A particle in a polyomino of 22 squares

· · A B · · · ·
· · C D E F G ·
· H I J K L M ·
N O P Q · R S T
· U V · · · · ·

A to V are unit squares. Bound the lowest eigenvalue λ of the continuum −∇² in the lettered region, with ψ = 0 on its walls. Which shared edges matter most to the lower bound?

Bounds are rounded outwards (lower ones down, upper ones up). Gaps and losses come from the printed bounds.

Enlarging the region lowers λ, so the enclosing 8×5 box gives λ ≥ π²(1/64 + 1/25) ≥ 0.5489. Rounding it into a disc of the same area 22 also lowers it (Faber–Krahn), so λ ≥ 2.4048²π/22 ≥ 0.8258. Along a wall-to-wall chord of length ℓ, the kinetic energy is at least π²/ℓ² per unit probability. Summed over the axis-parallel chords through a point, 1/ℓ² is 1/36 + 1/25 = 61/900 in I; 1/25 + 1/25 = 2/25 in C; 1/36 + 1/16 = 13/144 in J; 1/25 + 1/16 = 41/400 in D and P; 1/16 + 1/16 = 1/8 in Q; 1/36 + 1/9 = 5/36 in H, L and M; and no less in A, B, E, F, G, K, N, O, R, S, T, U and V. So λ ≥ 61π²/900 ≥ 0.6689.

The inscribed 5×2 rectangle CDEFGIJKLM gives λ ≤ 29π²/100 ≤ 2.863. A better trial state mixes the normalized ground states of four rectangles, each extended by zero: u₁ on CDEFGIJKLM (5×2, level 2.863), u₂ on ABCDIJPQ (2×4, level 3.085), u₃ on HIJOPQ (3×2, level 3.565) and u₄ on HIOPUV (2×3, level 3.565). Where they overlap, (∫uᵢuⱼ, ∫∇uᵢ·∇uⱼ) is (0.386, 0.392) for u₁u₂; (0.105, −0.308) for u₁u₃; (0.0167, −0.126) for u₁u₄; (0.486, 0.834) for u₂u₃; (0.140, −0.385) for u₂u₄; (0.656, 1.44) for u₃u₄. These are rounded to the safe side, and ψ = 10u₁ + 9u₂ + 5u₃ + 5u₄ has ∫ψ² ≥ 401.79 and ∫|∇ψ|² ≤ 854.005, so λ ≤ 2.126.

Hersch's method gives each shared edge its own number p, and adds p∫ψ² over that edge to the energy on one side and −p∫ψ² on the other, which changes nothing in total. Each square then separates into intervals with these Robin coefficients at their ends (∞ at walls), and λ is at least the lowest square's level. The table gives each interval's two coefficients and its ground state, with rounded constants and coordinates measured within the square, and adds up the exact levels, each rounded down.

square | x ends: ground state | y ends: ground state | level ≥
A | (∞, −0.5): sin(1.17x) | (−0.9, ∞): sin(0.542(1−y)) | 1.358 + 0.294 = 1.652
B | (0.5, ∞): sin(1.84(1−x)) | (−1.5, ∞): sinh(1.29(1−y)) | 3.373 − 1.659 = 1.714
C | (∞, −0.2): sin(1.43x) | (−0.7, 0.9): sinh(0.635(1−y) + 0.88) | 2.050 − 0.404 = 1.646
D | (0.2, 0.8): cos(0.926x − 0.21) | (−0.2, 1.5): sin(0.829(1−y) + 0.50) | 0.856 + 0.687 = 1.543
E | (−0.8, 0.7): cosh(0.826(1−x) + 1.2) | (−0.1, ∞): sin(1.50(1−y)) | −0.682 + 2.263 = 1.581
F | (−0.7, 0.9): sinh(0.635(1−x) + 0.88) | (−0.2, ∞): sin(1.43(1−y)) | −0.404 + 2.050 = 1.646
G | (−0.9, ∞): sin(0.542(1−x)) | (−0.5, ∞): sin(1.17(1−y)) | 0.294 + 1.358 = 1.652
H | (∞, −1.1): sinh(0.553x) | (−0.2, ∞): sin(1.43(1−y)) | −0.307 + 2.050 = 1.743
I | (1.1, 0): cos(0.890(1−x)) | (0.2, 0.7): cos(0.889y − 0.22) | 0.792 + 0.789 = 1.581
J | (0, 0.9): cos(0.827x) | (0.8, 0.2): cos(0.926y − 0.71) | 0.684 + 0.856 = 1.540
K | (−0.9, 0.2): cosh(1.06(1−x) + 0.19) | (∞, 0.1): sin(1.63y) | −1.125 + 2.663 = 1.538
L | (−0.2, 0.7): cos(0.555x + 0.35) | (1.6, 0.2): cos(1.13y − 0.96) | 0.307 + 1.278 = 1.585
M | (−0.7, ∞): sin(0.921(1−x)) | (0.4, 0.5): cos(0.914y − 0.41) | 0.847 + 0.834 = 1.681
N | (∞, −2.9): sinh(2.88x) | (∞, ∞): sin(πy) | −8.306 + 9.869 = 1.563
O | (2.9, −0.4): sin(0.845x + 0.28) | (1, 0.2): cos(0.990y − 0.79) | 0.714 + 0.979 = 1.693
P | (0.4, 0.6): cos(0.956x − 0.40) | (1.4, −0.2): sin(0.805y + 0.52) | 0.914 + 0.648 = 1.562
Q | (−0.6, ∞): sin(1.05(1−x)) | (∞, −0.8): sin(0.759y) | 1.108 + 0.576 = 1.684
R | (∞, 0.7): sin(1.92x) | (∞, −1.6): sinh(1.43y) | 3.687 − 2.031 = 1.656
S | (−0.7, 2.9): sin(0.313(1−x) + 0.11) | (∞, −0.4): sin(1.26y) | 0.097 + 1.598 = 1.695
T | (−2.9, ∞): sinh(2.88(1−x)) | (∞, ∞): sin(πy) | −8.306 + 9.869 = 1.563
U | (∞, −0.3): sin(1.35x) | (∞, −1): y | 1.829
V | (0.3, ∞): sin(1.74(1−x)) | (∞, −1.4): sinh(1.14y) | 3.032 − 1.301 = 1.731

Hence λ ≥ 1.538, set by K. Subdividing tightens this. Each row below uses the optimal p on its grid for the lower bound, and Rayleigh–Ritz with piecewise biquadratic functions for the upper one. Graded parts grow as 1:3:5:… from both ends.

parts per side | numbers p | functions | lower | upper | gap/upper | time
1 | 30 | 61 | 1.594 | 1.834 | 13% | 10 ms
2 equal | 148 | 297 | 1.692 | 1.813 | 6.7% | 20 ms
4 equal | 648 | 1297 | 1.748 | 1.804 | 3.1% | 60 ms
8 equal | 2704 | 5409 | 1.775 | 1.800 | 1.4% | 0.3 s
8 graded | 2704 | 5409 | 1.784 | 1.798 | 0.78% | 0.3 s
16 graded | 11040 | 22081 | 1.7935 | 1.7974 | 0.22% | 1.5 s

The certificate's 1.538 closes 73% of the gap between Faber–Krahn's 0.8258 and the upper bound 1.7974.

The undivided squares give 1.594 with optimal p. Here one edge at a time is held at p = 0, a plain Neumann cut, and the others are re-optimized.

edge | size of its best p | λ ≥ | loss
B–D | 1.54 | 1.447 | 0.147
H–I | 1.14 | 1.451 | 0.143
P–V | 1.46 | 1.469 | 0.125
J–K | 0.92 | 1.473 | 0.121
J–Q | 0.88 | 1.476 | 0.118
N–O | 2.90 | 1.492 | 0.102
C–I | 0.69 | 1.509 | 0.085
D–E | 0.76 | 1.518 | 0.076
P–Q | 0.55 | 1.548 | 0.046
O–U | 1.05 | 1.550 | 0.044
L–R | 1.62 | 1.557 | 0.037
O–P | 0.48 | 1.559 | 0.035
A–C | 0.91 | 1.570 | 0.024
I–P | 0.21 | 1.580 | 0.014

No other edge costs more than the last row. The largest p, 2.90 at N–O (tied with one other), isn't the most needed: its two squares hold 4.6% of the best trial state, and those of B–D hold 16%.